A moment bootstrap for the Hubbard model on the dice lattice at n = 1

Spin-½ electrons move on an infinite two-dimensional lattice with sites A, B and C in each cell. Each cell's bonds, with the far end's cell offset in brackets, are A–B, B–A(1,0), C–A(1,0), B–A(0,1), C–A(0,1), C–A(1,1). Coordination numbers are 6 for A, and 3 for B and C.

  H = −Σ_bonds t T_ij + Σ_sites (U/2) q_i²,

with T_ij = Σ_σ (c†_iσ c_jσ + h.c.) and q_i = n_i − 1. Here t = 1 and U = 3. There is n = 1 electron per site, and e is the ground-state energy per site. Which families of operators raise the lower bound on e most?

Bounds on e are rounded outwards (lower ones down, upper ones up). Gaps and percentages come from the rounded bounds.

For any operators O_a, the matrix ⟨O_a† O_b⟩ is positive semidefinite. The expectation values (moments) of a ground state averaged over the symmetries of H, particle–hole included, obey this. So the least energy of all symmetric moments that do, and that have the given density, is a lower bound, which a sum of squares certifies. Sites are named by position, so B10 is site B of cell (1,0). The equations of motion
  [c↑(A11), H] = −[c↑(C00) + c↑(B01) + c↑(C01) + c↑(B10) + c↑(C10) + c↑(B11)] + 3(n↓(A11) − ½) c↑(A11),
  [c↑(B00), H] = −[c↑(A00) + c↑(A01) + c↑(A10)] + 3(n↓(B00) − ½) c↑(B00)
suggest which O to try.

Positive density matrices on single bonds, kept throughout, give e ≥ −3.3198. At that optimum the amplitudes g = ⟨c†_i↑ c_j↑⟩ around site A have Σg² = 6 × 0.4914² ≈ 1.449, above Pauli's limit ⟨n↑⟩(1 − ⟨n↑⟩) = 0.500 × 0.500 ≈ 0.250. Operators are taken from windows: those of radius 0 to 3, counted in bonds, around the sites A00 B00 hold 2, 9, 20 and 36 sites. Taking as O every c_i and c†_i in the largest window gives −1.4531. That optimum has Σg² = 6 × 0.1886² ≈ 0.213. The site is empty, spin up, spin down or doubly occupied with probabilities 0.0185, 0.4815, 0.4815 and 0.0185, for which Cauchy–Schwarz allows 0.4815(√0.0185 + √0.0185)² ≈ 0.036, so no state has these moments. Adding b_iσ = (2n_i,−σ − 1)c_iσ gives −1.1008. With windows of radius 0, 1, 2 and 3 this bound is −3.3198, −1.2336, −1.1346 and −1.1008.

Upper bounds come from trial states. Uncorrelated sites, filled at random so as to minimize just the on-site terms, have energy 0. A Hartree–Fock state (local spins up to 0.35, a net spin of 0.17 per site) gives e ≤ −0.9209. Separate strips holding 5/6 of the bonds, in matrix-product states of bond dimension 50, give e ≤ −0.8391. A gap is the distance from a lower bound to −0.9209, relative to the energy 0.9209 gained over the uncorrelated sites.

Each round now tries every remaining family and keeps the best. One-site operators fill the window of radius 2, and the others that of radius 1, which has 10 bonds. Here a pair i, j is a bond; a triple i, j, k is any three connected sites; l is two bonds from i; S is the spin. Adjoints and all spin components are included. The 4-site ρ is the density matrix of the sites B00 C00 A01 A10. A ground state also has ⟨[H, O]⟩ = 0, which is tried for number-conserving O of low degree whose equation needs no new moments. Trials above a size limit were skipped. Each entry is the rise of the rounded lower bound, in percent of the distance 0.1799 from −1.1008 to the upper bound, and 0 stands for anything under 0.05.
family | new moments at first | round 1 | round 2 | round 3 | round 4 | round 5
{n_i, n_i², S_i, c†_i c_j} | 99 | 0 | 0 | 0.5 | 0 | not tried
{c_i c_i, c_i c_j} | 35 | 0 | 0 | 0.2 | 0.1 | not tried
q_i c_j | 78 | 4.7 | 0.1 | 0.9 | kept | kept
S_i c_j | 88 | 37.4 | kept | kept | kept | kept
c†_i c_j c_j | 78 | 0.5 | 0 | 0.2 | not tried | not tried
S_i S_j | 25 | 0 | 0 | 0 | 0 | not tried
S_i b_j | 88 | 5.1 | 0.4 | not tried | not tried | not tried
c†_i c_j c_k | 1030 | 1.1 | 2.3 | kept | kept | kept
q_i q_j c_k | 567 | 0 | 0 | not tried | not tried | not tried
c†_i c_l | 108 | 0 | 0 | 0 | 0 | not tried
S_i c_l | 226 | 15.6 | 2.1 | not tried | not tried | not tried
4-site ρ | 156 | 0 | 1.4 | 0.8 | 0.4 | kept
⟨[H, O]⟩ = 0 | 0 | 0 | 0 | 0.1 | 0.4 | 0.4
Once S_i c_j is in, the gain from 4-site ρ grows from 0% to 1.4%. Once S_i c_j is in, the gain from c†_i c_j c_k grows from 1.1% to 2.3%. Most of what S_i c_l offered in round 1 is also supplied by S_i c_j. Most of what S_i b_j offered in round 1 is also supplied by S_i c_j.

In the ladder each row adds to those above it. The last columns are some uncertified means at one optimum. Sums and limits use their unrounded values.
added | moments | largest matrix | seconds for this solve alone | lower bound | gap | q_i² on A | q_i² on B and C | T_ij | S_i·S_j | Σg² | its Cauchy–Schwarz limit
bonds only | 8 | 4 | <0.1 | −3.3198 | 260% | 0.408 | 0.408 | 1.966 | −0.444 | 1.449 | 0.242
c_i | 17 | 36 | <0.1 | −1.4531 | 58% | 0.037 | 0.037 | 0.754 | −0.722 | 0.213 | 0.036
b_i | 46 | 72 | <0.1 | −1.1008 | 20% | 0.327 | 0.162 | 0.713 | −0.345 | 0.191 | 0.220
S_i c_j | 134 | 92 | 0.1 | −1.0335 | 12% | 0.349 | 0.206 | 0.707 | −0.154 | 0.187 | 0.227
c†_i c_j c_k | 1304 | 224 | 7 | −1.0293 | 12% | 0.355 | 0.210 | 0.708 | −0.128 | 0.188 | 0.229
q_i c_j | 1471 | 244 | 8 | −1.0277 | 12% | 0.357 | 0.210 | 0.708 | −0.123 | 0.188 | 0.230
4-site ρ | 1589 | 244 | 8 | −1.0269 | 12% | 0.357 | 0.212 | 0.709 | −0.121 | 0.188 | 0.230
⟨[H, O]⟩ = 0 | 1589 | 244 | 7 | −1.0261 | 11% | 0.364 | 0.216 | 0.712 | −0.119 | 0.190 | 0.232
A spin with six neighbours has Σ_j S_i·S_j ≥ −2. In the row 'b_i', site A holds a spin with probability 0.674, which allows −1.348, yet the sum is −2.069. The later rows respect this to 0.01 at that site.

From the bound −1.0261 after round 5, leaving out c_i costs 0.1096; S_i c_j costs 0.0427; b_i costs 0.0363; c†_i c_j c_k costs 0.0043; q_i c_j costs 0.0015; 4-site ρ costs 0.0009; ⟨[H, O]⟩ = 0 costs 0.0008.

The gap 0.1052 of the best bound splits among the terms of H by the difference of their uncertified means:
term | coefficient per site | mean in the bound | in the best trial state | part of the gap
q_i² on A | 0.5 | 0.3643 | 0.4175 | 0.027
q_i² on B and C | 1 | 0.2156 | 0.2529 | 0.037
T_ij | −2 | 0.7119 | 0.6913 | 0.041

Result: −1.0261 ≤ e ≤ −0.9209, a gap of 11%.